Bounds from concavity in the two-orbital Hubbard model on the two-leg ladder at n = 7/4

Spin-½ electrons move on an infinite one-dimensional lattice with sites A and B in each cell. Each site i also has a second orbital, labelled i′. Each cell's bonds, with the far end's cell offset in brackets, are of two types:
  α (legs): A–A(1), B–B(1)
  β (rungs): A–B
Each site has three bonds.

  H = Σ_bonds [−t T_ij − t′ T_i′j′] + Σ_sites [U d_i + U₂ d_i′ + U′ n_i n_i′],

with T_ij = Σ_σ (c†_iσ c_jσ + h.c.), n_i = n_i↑ + n_i↓ and d_i = n_i↑ n_i↓. Here t = 1, t′ = 0.2, U = 2, U₂ = 2 and U′ = 2. There are n = 7/4 electrons per site, or 7/2 per cell, and e is the ground-state energy per site. What do energy bounds at other values of t′ prove about w = ⟨∂H/∂t′⟩ per site, in any ground state at t′ = 0.2?

Bounds on e and w are rounded outwards (lower ones down, upper ones up). Gaps come from the printed numbers.

Here w = −⟨T_i′j′ on α bonds⟩ − 0.5⟨T_i′j′ on β bonds⟩, averaged over equivalent terms. The ground state at t′ = 0.2 is a trial state at any other t′, so e(t′) ≤ e(0.2) + (t′ − 0.2)w. A lower bound at a larger t′ therefore limits w from below, and one at a smaller t′ from above.

Lower bounds come from Anderson's argument. In a symmetry-averaged state equivalent terms have equal means, so one cell of H − μ Σ (n_i + n_i′) has the same mean as any cluster operator h with the same total coefficient for each type of term. That mean is at least the lowest level of h over all particle numbers, or the sum of these if several clusters share h. All sites are equivalent. The coefficients are optimized on the sites A0 B0 (I) and A0 A1 (II), and then on A0 A1 B1 A2, there with T_ij and S_i·S_j allowed on further pairs (S_i the spin at i), in 31 s a point. Sites are named by position, so B1 is site B of cell 1. Upper bounds are from matrix-product states of bond dimension up to 56. The gap between the two is given relative to the energy that the upper bound gains over uncorrelated sites, filled at random so as to minimize just the on-site terms.

At t′ = 0.2, with sites numbered from 1 as listed, the coefficients on two sites, at μ = 2.079, round to
  h on I = −T_12 − 0.2 T_1′2′ + 1.333(d_1 + d_2)/2 + 1.333(d_1′ + d_2′)/2 + 1.333(n_1 n_1′ + n_2 n_2′)/2 − 1.386(n_1 + n_2)/2 − 1.386(n_1′ + n_2′)/2.
  h on II = −2 T_12 − 0.4 T_1′2′ + 2.667(d_1 + d_2)/2 + 2.667(d_1′ + d_2′)/2 + 2.667(n_1 n_1′ + n_2 n_2′)/2 − 2.772(n_1 + n_2)/2 − 2.772(n_1′ + n_2′)/2.
With 0, 1, 2, … electrons the lowest levels are about 0.00, −1.69, −3.08, −3.374, −3.374, −2.76, −1.85, 0.15, 2.45 on I; 0.00, −3.39, −6.16, −6.747, −6.747, −5.52, −3.70, 0.30, 4.91 on II. The proved minima give e ≥ [−3.3742 − 6.7473 + 2.079 × 3.5]/2 ≥ −1.423.

At t′ = 0.4, the coefficients on two sites, at μ = 1.559, round to
  h on I = −T_12 − 0.4 T_1′2′ + 1.333(d_1 + d_2)/2 + 1.333(d_1′ + d_2′)/2 + 1.333(n_1 n_1′ + n_2 n_2′)/2 − 1.039(n_1 + n_2)/2 − 1.039(n_1′ + n_2′)/2.
  h on II = −2 T_12 − 0.8 T_1′2′ + 2.667(d_1 + d_2)/2 + 2.667(d_1′ + d_2′)/2 + 2.667(n_1 n_1′ + n_2 n_2′)/2 − 2.079(n_1 + n_2)/2 − 2.079(n_1′ + n_2′)/2.
The levels are about 0.00, −1.52, −2.73, −3.045, −3.045, −2.08, −0.81, 1.36, 3.84 on I; 0.00, −3.04, −5.47, −6.091, −6.091, −4.17, −1.62, 2.72, 7.69 on II. The proved minima give e ≥ [−3.0453 − 6.0913 + 1.559 × 3.5]/2 ≥ −1.841. Keeping more decimals of the minima gives −1.840.

The table's other lower bounds, including all those on 4 sites, come from separate certificates that are not shown. Unless stated otherwise, what follows uses the better lower bound in each row.
t′ | lower bound, 2 sites | lower bound, 4 sites | upper bound | uncorrelated sites | gap
0 | −1.101 | 0.050 | – | – | –
0.05 | −1.153 | 0.033 | – | – | –
0.1 | −1.232 | −0.013 | 0.395 | 1.500 | 37%
0.15 | −1.324 | −0.073 | – | – | –
0.2 | −1.423 | −0.140 | 0.360 | 1.500 | 44%
0.3 | −1.629 | −0.284 | – | – | –
0.4 | −1.840 | −0.435 | 0.225 | 1.500 | 52%
0.6 | −2.271 | −0.749 | – | – | –
0.8 | −2.707 | −1.071 | – | – | –

The chords from t′ = 0.2 are:
  to 0: w ≤ (0.360 − 0.050)/0.2 ≤ 1.550
  to 0.05: w ≤ (0.360 − 0.033)/0.15 ≤ 2.180
  to 0.1: w ≤ (0.360 + 0.013)/0.1 ≤ 3.730
  to 0.15: w ≤ (0.360 + 0.073)/0.05 ≤ 8.660
  to 0.3: w ≥ (−0.284 − 0.360)/0.1 ≥ −6.440
  to 0.4: w ≥ (−0.435 − 0.360)/0.2 ≥ −3.975
  to 0.6: w ≥ (−0.749 − 0.360)/0.4 ≥ −2.773
  to 0.8: w ≥ (−1.071 − 0.360)/0.6 ≥ −2.385
So −2.385 ≤ w ≤ 1.550, from t′ = 0.8 and 0. The trial state has −0.564 (uncertified). With two sites the range is −5.112 to 7.305. The short chord to 0.3 is not the best, and over so small a step the gap 0.5 amounts to 5.0 in w.

At t′ = 0.1 the best chords go to 0.8 and 0: w ≥ (−1.071 − 0.395)/0.7 ≥ −2.095 and w ≤ (0.395 − 0.050)/0.1 ≤ 3.450, against −0.294 in the trial state.
At t′ = 0.4 the best chords go to 0.8 and 0: w ≥ (−1.071 − 0.225)/0.4 ≥ −3.240 and w ≤ (0.225 − 0.050)/0.4 ≤ 0.438, against −0.894 in the trial state.
These two ranges overlap, so they do not prove that w changes at all. Concavity also fills in the table: e(0.25) is at least the average of −0.140 and −0.284, so at least −0.212, and at most 0.360 + 0.05 × (1.550) ≤ 0.438.